Classical spins with Kitaev terms on the sodalite net, with J₁, K₁ and J₂

The infinite sodalite net has sites (2,1,0), (1,2,0), (2,0,1), (0,2,1), (1,0,2), (0,1,2), repeated with periods (2,2,2), (2,−2,2) and (−2,2,2), with metric R² = x² + y² + z². Each site has a classical unit vector S in three dimensions, and each pair of class 1 has the energy J₁ S·S′ + K₁ S_γS′_γ and each pair of class 2 has the energy J₂ S·S′. For the separation (x, y, z) from S to S′, n is the shortest integer vector along it, and γ is the axis on which n vanishes.

class | R² | example | pairs per site
1 | 2 | (2,1,0) to (1,2,0) | 2
2 | 4 | (2,−1,0) to (2,1,0) | 1

Bound the ground-state energy per site, E₀, for (J₁, K₁, J₂) = (2, −2, 1), (1, −4, −3), (1, 2, −3) and (−4, 2, −3).

Decimal bounds are rounded outwards (lower ones down, upper ones up). Gaps come from the printed bounds.

The Luttinger–Tisza method relaxes |S| = 1 on every site to ⟨|S|²⟩ = 1 on average. The energy is then a quadratic form in Fourier modes, so E₀ ≥ min λ(k), where λ is the lowest eigenvalue of Λ = ½ Σ M e^(ik·r), summed over the separations r from one sublattice to another, with M the matrix of a bond S·MS′. Here k·r = ux + vy + wz, and the sublattices are those of (0,1,2), (0,2,1), (1,0,2), (1,2,0), (2,0,1) and (2,1,0). The nonzero upper entries are
Λ(1x,2x) = Λ(5x,6x) = (1/2)J₁ e^(i(v−w)) + (1/2)K₁ e^(i(v−w))
Λ(1x,3x) = Λ(1y,3y) = Λ(4x,6x) = Λ(4y,6y) = (1/2)J₁ e^(i(u−v))
Λ(1x,4x) = Λ(1y,4y) = Λ(3x,6x) = Λ(3y,6y) = (1/2)J₁ e^(i(−u−v))
Λ(1x,5x) = Λ(2x,6x) = (1/2)J₁ e^(i(v+w)) + (1/2)K₁ e^(i(v+w))
Λ(1x,6x) = Λ(1y,6y) = Λ(1z,6z) = J₂ cos 2v
Λ(1y,2y) = Λ(1z,2z) = Λ(5y,6y) = Λ(5z,6z) = (1/2)J₁ e^(i(v−w))
Λ(1y,5y) = Λ(1z,5z) = Λ(2y,6y) = Λ(2z,6z) = (1/2)J₁ e^(i(v+w))
Λ(1z,3z) = Λ(4z,6z) = (1/2)J₁ e^(i(u−v)) + (1/2)K₁ e^(i(u−v))
Λ(1z,4z) = Λ(3z,6z) = (1/2)J₁ e^(i(−u−v)) + (1/2)K₁ e^(i(−u−v))
Λ(2x,3x) = Λ(2z,3z) = Λ(4x,5x) = Λ(4z,5z) = (1/2)J₁ e^(i(−u−w))
Λ(2x,4x) = Λ(2z,4z) = Λ(3x,5x) = Λ(3z,5z) = (1/2)J₁ e^(i(u−w))
Λ(2x,5x) = Λ(2y,5y) = Λ(2z,5z) = J₂ cos 2w
Λ(2y,3y) = Λ(4y,5y) = (1/2)J₁ e^(i(−u−w)) + (1/2)K₁ e^(i(−u−w))
Λ(2y,4y) = Λ(3y,5y) = (1/2)J₁ e^(i(u−w)) + (1/2)K₁ e^(i(u−w))
Λ(3x,4x) = Λ(3y,4y) = Λ(3z,4z) = J₂ cos 2u

Symmetric points of the zone, with some exact eigenvalues, are:
k₁ = (0°, 0°, 0°): −J₂ (×9), J₂ − J₁ − K₁ (×3), and six more
k₂ = (90°, 0°, 0°): −J₂ (×9), J₁ + K₁ + J₂ (×3), and six more
k₃ = (45°, 45°, 0°): −J₁ − K₁, −J₂ (×3), −J₁ (×2), J₁ (×2), J₁ + K₁, and nine more
k₄ = (45°, 45°, 45°): −J₁ − K₁ (×3), −J₁ (×6), J₁ (×6), J₁ + K₁ (×3)

For (2, −2, 1), the largest singular value of M is 2 in class 1 and 1 in class 2, so term by term E₀ ≥ −2·2 − 1 = −5.
In floating point, λ = −1.8284, −1.8284, −2.3723, −2 at the symmetric points. The least found is −2.3723, at k₃. A grid of N steps along each reciprocal period misses at most B(2π/N)²/8, where B sums bounds on Λ's second derivatives in those phases. With B = 15/8, the grids N = 8, 64, 8192 (refined only where needed, in interval arithmetic) each have the least λ = −2.37228, and so prove E₀ ≥ −2.52, −2.3746, −2.3723, in 20 s.
Noncoplanar spins, optimized in the 24-site cell with periods (2,2,2), (−2,6,−2), (−2,−2,6) (directions not listed), have energies per site, coupling by coupling, of (−2.7849, 0, 0.4127) and E ≤ −2.3722. So −2.3723 ≤ E₀ ≤ −2.3722. Relative to the size of the upper bound, the gaps were 111% (terms) and 0.0042% (Luttinger–Tisza, all from the grid and rounding).

For (1, −4, −3), the largest singular value of M is 3 in class 1 and 3 in class 2, so term by term E₀ ≥ −2·3 − 3 = −9.
Here λ = −6.5616, −6, −5, −3 at the symmetric points. The least found is −6.5616, at k₁. With B = 57/16, the grids N = 8, 64, 8192 each have the least λ = −6.56155, and so prove E₀ ≥ −6.84, −6.5659, −6.5616, in 3 s.
Noncoplanar spins, optimized in the 6-site cell with periods (2,2,2), (2,−2,2), (−2,2,2) (directions not listed), have energies (−0.10649, −3.45506, −3) and E ≤ −6.5615. So −6.5616 ≤ E₀ ≤ −6.5615. The gaps were 37% (terms) and 0.0015% (Luttinger–Tisza, all from the grid and rounding).

For (1, 2, −3), the largest singular value of M is 3 in class 1 and 3 in class 2, so term by term E₀ ≥ −2·3 − 3 = −9.
Here λ = −6, −6.5616, −5, −3 at the symmetric points. The least found is −6.5616, at k₂. With B = 57/16, the grids N = 8, 64, 8192 each have the least λ = −6.56155, and so prove E₀ ≥ −6.84, −6.5659, −6.5616, in 2 s.
Noncoplanar spins, optimized in the 12-site cell with periods (4,0,0), (0,4,0), (0,0,4) (directions not listed), have energies (−1.8340, −1.7275, −3) and E ≤ −6.5615. So −6.5616 ≤ E₀ ≤ −6.5615. The gaps were 37% (terms) and 0.0015% (Luttinger–Tisza, all from the grid and rounding).

For (−4, 2, −3), the largest singular value of M is 4 in class 1 and 3 in class 2, so term by term E₀ ≥ −2·4 − 3 = −11.
Here λ = −9.7446, −7.7446, −7.3523, −4 at the symmetric points. The least found is −9.7446, at k₁. With B = 9/2, the grids N = 8, 64, 8192 each have the least λ = −9.74456, and so prove E₀ ≥ −10.10, −9.7500, −9.7446, in 3 s.
Noncoplanar spins, optimized in the 6-site cell with periods (2,2,2), (2,−2,2), (−2,2,2) (directions not listed), have energies (−7.9192, 1.1747, −3) and E ≤ −9.7445. So −9.7446 ≤ E₀ ≤ −9.7445. The gaps were 13% (terms) and 0.0010% (Luttinger–Tisza, all from the grid and rounding).